Lowest level of a quantum-well structure with 200 meV barriers

In this cross-section the outer rectangles reach to infinity. The inner columns are 3, 6 and 8 nm wide, and the inner rows, from the top, 8, 5 and 6 nm high.

  1    2   [3]   4    5
  6    7   [8]  [9] [10]
 11  [12] [13] [14]  15
 16  [17]  18  [19]  20
 21   22   23   24   25

Brackets mark the well material, with V = 0 and effective mass m = 0.2. Elsewhere V = 200 meV and m = 0.22. Bound the lowest level E of −∇·c∇ + V in the plane, where c = (38.1/m) meV·nm², and its binding energy below the continuum of the quantum wells. Where is the coarse lower bound's slack?

Bounds, including those on the binding energy, are rounded outwards (lower ones down, upper ones up). Gaps and binding energies come from the printed bounds.

In meV and nm, c = 190.5 in the well and 173.2 outside. Motion along any one column or row costs at least that line's one-dimensional lowest level ε.

line | well widths | ε ≥
column 1, 6, 11, 16, 21 | no well | 200
column 2, 7, 12, 17, 22 | 11 nm | 11
column 3, 8, 13, 18, 23 | unbounded | 0
column 4, 9, 14, 19, 24 | 19 nm | 4.2
column 5, 10, 15, 20, 25 | 8 nm | 18.5
row 1, 2, 3, 4, 5 | 6 nm | 28.7
row 6, 7, 8, 9, 10 | unbounded | 0
row 11, 12, 13, 14, 15 | 17 nm | 5.1
row 16, 17, 18, 19, 20 | 3 nm and 8 nm | 18.5
row 21, 22, 23, 24, 25 | no well | 200

The outermost lines put the continuum's edge between 18.5274 and 18.5275. With ε as the potential along the other axis, and the smaller c throughout, the adiabatic bound is E ≥ 6.3 by columns and 6.4 by rows. Hard walls around a 14×13 nm rectangle give E ≤ 190.5×365π²/33124 ≤ 20.8, too high to show binding.

Hersch's method gives each shared border its own number p, and adds p∫ψ² over that border to the energy on one side and −p∫ψ² on the other, which changes nothing in total. Each rectangle then separates into intervals with these Robin coefficients at their ends (c∂ψ/∂n + pψ = 0), and E is at least the lowest rectangle's level. The table gives each interval's two coefficients and its ground state, with rounded constants and coordinates measured within the rectangle, and adds up the exact levels, each rounded down.

rectangle | x ends: ground state | y ends: ground state | level ≥
1 | (open, −180): exp(1.04x) | (0, open): 1 | 200 − 187.1 = 12.9
2 | (180, −180): exp(1.04x) | (−8, open): exp(−0.0462y) | 200 − 187.1 − 0.4 = 12.5
3 | (180, 74): sin(0.344x + 0.35) | (−46, open): exp(−0.241y) | 22.6 − 11.2 = 11.4
4 | (−74, 2): cosh(0.428(8−x) + 0.027) | (−164, open): exp(−0.947y) | 200 − 31.8 − 155.4 = 12.8
5 | (−2, open): exp(−0.0115x) | (−180, open): exp(−1.04y) | 200 − 0.1 − 187.1 = 12.8
6 | (open, −144): exp(0.831x) | (−108, 0): cosh(0.624(8−y)) | 200 − 119.8 − 67.4 = 12.8
7 | (144, −172): cosh(0.994x + 1.2) | (−50, 8): cosh(0.293(8−y) + 0.16) | 200 − 171.0 − 14.9 = 14.1
8 | (172, −4): sin(0.207x + 0.23) | (0, 46): cos(0.133y) | 8.1 + 3.3 = 11.4
9 | (4, 32): cos(0.133x − 0.16) | (12, 164): sin(0.205(8−y) + 0.23) | 3.3 + 7.9 = 11.2
10 | (−32, open): exp(−0.168x) | (116, 180): sin(0.298(8−y) + 0.31) | −5.4 + 16.8 = 11.4
11 | (open, −190): exp(1.10x) | (52, 108): sin(0.352(5−y) + 0.51) | 200 − 208.5 + 21.5 = 13.0
12 | (190, −58): sinh(0.208x + 0.21) | (94, 50): cos(0.330y − 0.98) | −8.3 + 20.7 = 12.4
13 | (58, −22): sinh(0.0516x + 0.17) | (146, 0): cos(0.251(5−y)) | −0.6 + 11.9 = 11.3
14 | (22, 138): sin(0.220(8−x) + 0.29) | (38, −12): sin(0.109y + 0.50) | 9.2 + 2.2 = 11.4
15 | (−138, open): exp(−0.797x) | (−50, −116): cosh(0.674y − 0.46) | 200 − 110.0 − 78.7 = 11.3
16 | (open, −172): exp(0.993x) | (164, −52): sinh(0.291y + 0.32) | 200 − 170.9 − 14.7 = 14.4
17 | (172, 80): sin(0.556x + 0.55) | (204, −94): sinh(0.492y + 0.50) | 58.7 − 46.2 = 12.5
18 | (−80, −104): cosh(0.607x − 1.0) | (26, −146): cosh(0.843y + 0.18) | 200 − 63.8 − 123.1 = 13.1
19 | (104, 188): sin(0.295(8−x) + 0.29) | (186, −38): sinh(0.163y + 0.17) | 16.5 − 5.1 = 11.4
20 | (−188, open): exp(−1.09x) | (150, 50): sin(0.324y + 0.36) | 200 − 204.1 + 18.1 = 14.0
21 | (open, −74): exp(0.427x) | (open, −164): exp(0.947y) | 200 − 31.7 − 155.4 = 12.9
22 | (74, 170): sin(0.565(3−x) + 0.52) | (open, −204): exp(1.18y) | 200 + 55.3 − 240.4 = 14.9
23 | (−170, −178): cosh(1.03x − 1.9) | (open, −26): exp(0.150y) | 200 − 183.1 − 4.0 = 12.9
24 | (178, 100): sin(0.298x + 0.28) | (open, −186): exp(1.07y) | 200 + 15.3 − 199.8 = 15.5
25 | (−100, open): exp(−0.577x) | (open, −150): exp(0.866y) | 200 − 57.8 − 130.0 = 12.2

Hence E ≥ 11.2, set by rectangle 9. Subdividing tightens this. Each row below uses the optimal p on its grid for the lower bound, and Rayleigh–Ritz with piecewise biquadratic functions for the upper one. Those end in exponential tails.

parts per inner side | per open side | numbers p | lower | upper | gap/binding | time
1 | 1 | 40 | 11.46 | 13.04 | 24% | 10 ms
2 | 2 | 180 | 11.74 | 12.06 | 4.9% | 40 ms
4 | 4 | 760 | 11.901 | 11.988 | 1.3% | 0.1 s
8 | 8 | 3120 | 11.958 | 11.981 | 0.35% | 0.9 s
16 | 17 | 13284 | 11.9744 | 11.9803 | 0.090% | 6.5 s

It binds by 6.5471 to 6.5531 meV (the table divides by the first), where the adiabatic bound allows 12.2 and the certificate 7.4.

With undivided rectangles, the best p makes all 25 levels equal, and their Lagrange multipliers act as probabilities. On the best trial state the 25 inequalities have a total slack of 11.9803 − 11.46 ≈ 0.52. The shares, uncertified, are:

rectangle | multiplier | trial probability | slack
9 | 37.5% | 38.9% | 17.7%
14 | 21.7% | 21.7% | 12.5%
8 | 17.8% | 18.6% | 9.7%
13 | 9.2% | 9.4% | 6.6%
10 | 6.8% | 5.5% | 9.3%
19 | 4.1% | 3.6% | 5.3%
3 | 1.6% | 1.0% | 4.3%
12 | 0.5% | 0.4% | 1.7%
15 | 0.2% | 0.2% | 12.9%
4 | 0.2% | 0.2% | 8.6%
18 | 0.2% | 0.2% | 7.4%
7 | 0.1% | 0.2% | 2.2%
20 | <0.1% | <0.1% | 0.9%
the other twelve together | 0.1% | 0.1% | 0.9%